Effective mass along ∇x from the ground state's density, in a simple cubic lattice with space group Pn3̄n

In the infinite continuum, H = −∇² + (∇²√ρ)/√ρ has ground state √ρ, where

ρ = 1 + 0.15 C₁ + 0.2 C₂
C₁ = cos(x + y) − cos(x − y) + cyclic
C₂ = sin 4x sin 2y cos z − sin 4x cos y sin 2z + cyclic

For small k along ∇x the lowest band is φ|k|². Bound φ = m/m*, which is also a mean-field condensate's superfluid fraction at this density. “+ cyclic” adds the two images, under x → y → z → x, of all the terms before it in its sum.

Bounds are rounded outwards (lower ones down, upper ones up). Percentages come from the printed numbers.

For periodic u, the state √ρ exp(iκ(x + u)) has energy κ²J, where J = ⟨ρ|∇(x + u)|²⟩ is a mean over the cell. The best u is exact to order κ², so φ = min J. Subdividing the cell proves 0.09 ≤ ρ ≤ 1.67, so φ ≥ 0.09. By Cauchy–Schwarz, any conserved current also gives a lower bound. A uniform one gives φ ≥ 1/⟨1/ρ⟩ ≥ 0.84, and straight streamlines (Leggett) the mean of each line's harmonic mean, φ ≥ 0.90. At fixed x, ρ averages to 1, so no u(x) improves on φ ≤ 1.

Any u has a residual r = ∇·ρ∇(x + u), and correcting it would lower J by exactly ⟨r (−∇·ρ∇)⁻¹ r⟩. Replacing ρ there by its extremes puts the minimum between J − R/0.09 and J − R/1.67, where R = ⟨r (−∇²)⁻¹ r⟩. These 20 waves are needed, with −∇²f = tf:

wave | t | mean square
f₁ = cos x sin y + cos x sin z | 2 | 1/2
f₂ = cos 4x sin 2y cos z − cos 4x cos y sin 2z | 21 | 1/4
f₃ = cos 2x sin 4y cos z − cos 2x cos y sin 4z | 21 | 1/4
f₄ = sin x sin 4y sin 2z − sin x sin 2y sin 4z | 21 | 1/4
f₅ = sin 2x | 4 | 1/2
f₆ = sin 2x sin y sin z | 6 | 1/8
f₇ = cos x cos 2y sin z + cos x sin y cos 2z | 6 | 1/4
f₈ = sin 2x cos 2y + sin 2x cos 2z | 8 | 1/2
f₉ = sin x cos 3y cos z − sin x cos y cos 3z | 11 | 1/4
f₁₀ = cos 3y sin 2z − sin 2y cos 3z | 13 | 1/2
f₁₁ = cos 2x cos 3y sin 2z − cos 2x sin 2y cos 3z | 17 | 1/4
f₁₂ = sin 4y cos z − cos y sin 4z | 17 | 1/2
f₁₃ = sin 4y cos 3z − cos 3y sin 4z | 25 | 1/2
f₁₄ = sin x cos 5y cos z − sin x cos y cos 5z | 27 | 1/4
f₁₅ = sin 3x sin 4y sin 2z − sin 3x sin 2y sin 4z | 29 | 1/4
f₁₆ = cos 2x sin 4y cos 3z − cos 2x cos 3y sin 4z | 29 | 1/4
f₁₇ = cos 5y sin 2z − sin 2y cos 5z | 29 | 1/2
f₁₈ = cos 2x cos 5y sin 2z − cos 2x sin 2y cos 5z | 33 | 1/4
f₁₉ = sin 5x cos 3y cos z − sin 5x cos y cos 3z | 35 | 1/4
f₂₀ = sin 3x cos 5y cos z − sin 3x cos y cos 5z | 35 | 1/4

∇x·∇C₁ = −2 f₁ and ∇x·∇C₂ = 4 f₂ − 2 f₃ − f₄. So u = 0 has r = −0.3 f₁ + 0.8 f₂ − 0.4 f₃ − 0.2 f₄ and R = 0.3²×(1/2)/2 + 0.8²×(1/4)/21 + 0.4²×(1/4)/21 + 0.2²×(1/4)/21 ≈ 0.03250, giving 0.638 ≤ φ ≤ 0.981, which gains nothing from below. Next vary u in f₁.

−∇·(C₁∇f₁) = −f₁ − 2 f₅ − 6 f₆ + 3 f₇ + 2 f₈
−∇·(C₂∇f₁) = (1/4) f₃ − (1/4) f₄ + f₉ − (3/4) f₁₀ − (1/4) f₁₁ − (1/4) f₁₂ − (3/4) f₁₃ + f₁₄ − (5/4) f₁₅ − (5/4) f₁₆ − (5/4) f₁₇ − (7/4) f₁₈ − 2 f₁₉ + 2 f₂₀

With coefficient c₁, J = 1 + 0.3 c₁ + 0.925 c₁². Near its minimum, u = −0.16 f₁ has J ≈ 0.976 and
r = −0.004 f₁ + 0.8 f₂ − 0.392 f₃ − 0.208 f₄ − 0.048 f₅ − 0.144 f₆ + 0.072 f₇ + 0.048 f₈ + 0.032 f₉ − 0.024 f₁₀ − 0.008 f₁₁ − 0.008 f₁₂ − 0.024 f₁₃ + 0.032 f₁₄ − 0.04 f₁₅ − 0.04 f₁₆ − 0.04 f₁₇ − 0.056 f₁₈ − 0.064 f₁₉ + 0.064 f₂₀.
Then R ≈ 0.01125 (its largest parts being 68% from f₂, 16% from f₃ and 4.6% from f₄), so 0.85 ≤ φ ≤ 0.97. The best u has the symmetry of ∇x·∇ρ, and all such waves up to a cutoff give:

symmetrized waves in u | J ≤ | φ ≥ | φ ≤ | width/(1 − φ) | time
27 with t ≤ 21 | 0.9645 | 0.9584 | 0.9642 | 16% | 13 ms
64 with t ≤ 38 | 0.9642 | 0.9615 | 0.9640 | 6.9% | 9 ms
143 with t ≤ 66 | 0.9640 | 0.9627 | 0.9640 | 3.6% | 17 ms
309 with t ≤ 110 | 0.963870 | 0.963792 | 0.963866 | 0.20% | 8 ms

So 1.037488 ≤ m*/m ≤ 1.037569. Second order in ρ − 1 gives 1 − 0.03250, which is provably too high, by about 10% of 1 − φ.

Changing the modulation gives:

ρ | second order | certified φ
1 + 0.075 C₁ + 0.1 C₂ | 0.9919 | [0.9916, 0.9917]
1 − 0.075 C₁ − 0.1 C₂ | 0.9919 | [0.9918, 0.9919]
1 + 0.2 C₂ | 0.9900 | [0.9897, 0.9898]
1 + 0.15 C₁ | 0.9775 | [0.9738, 0.9739]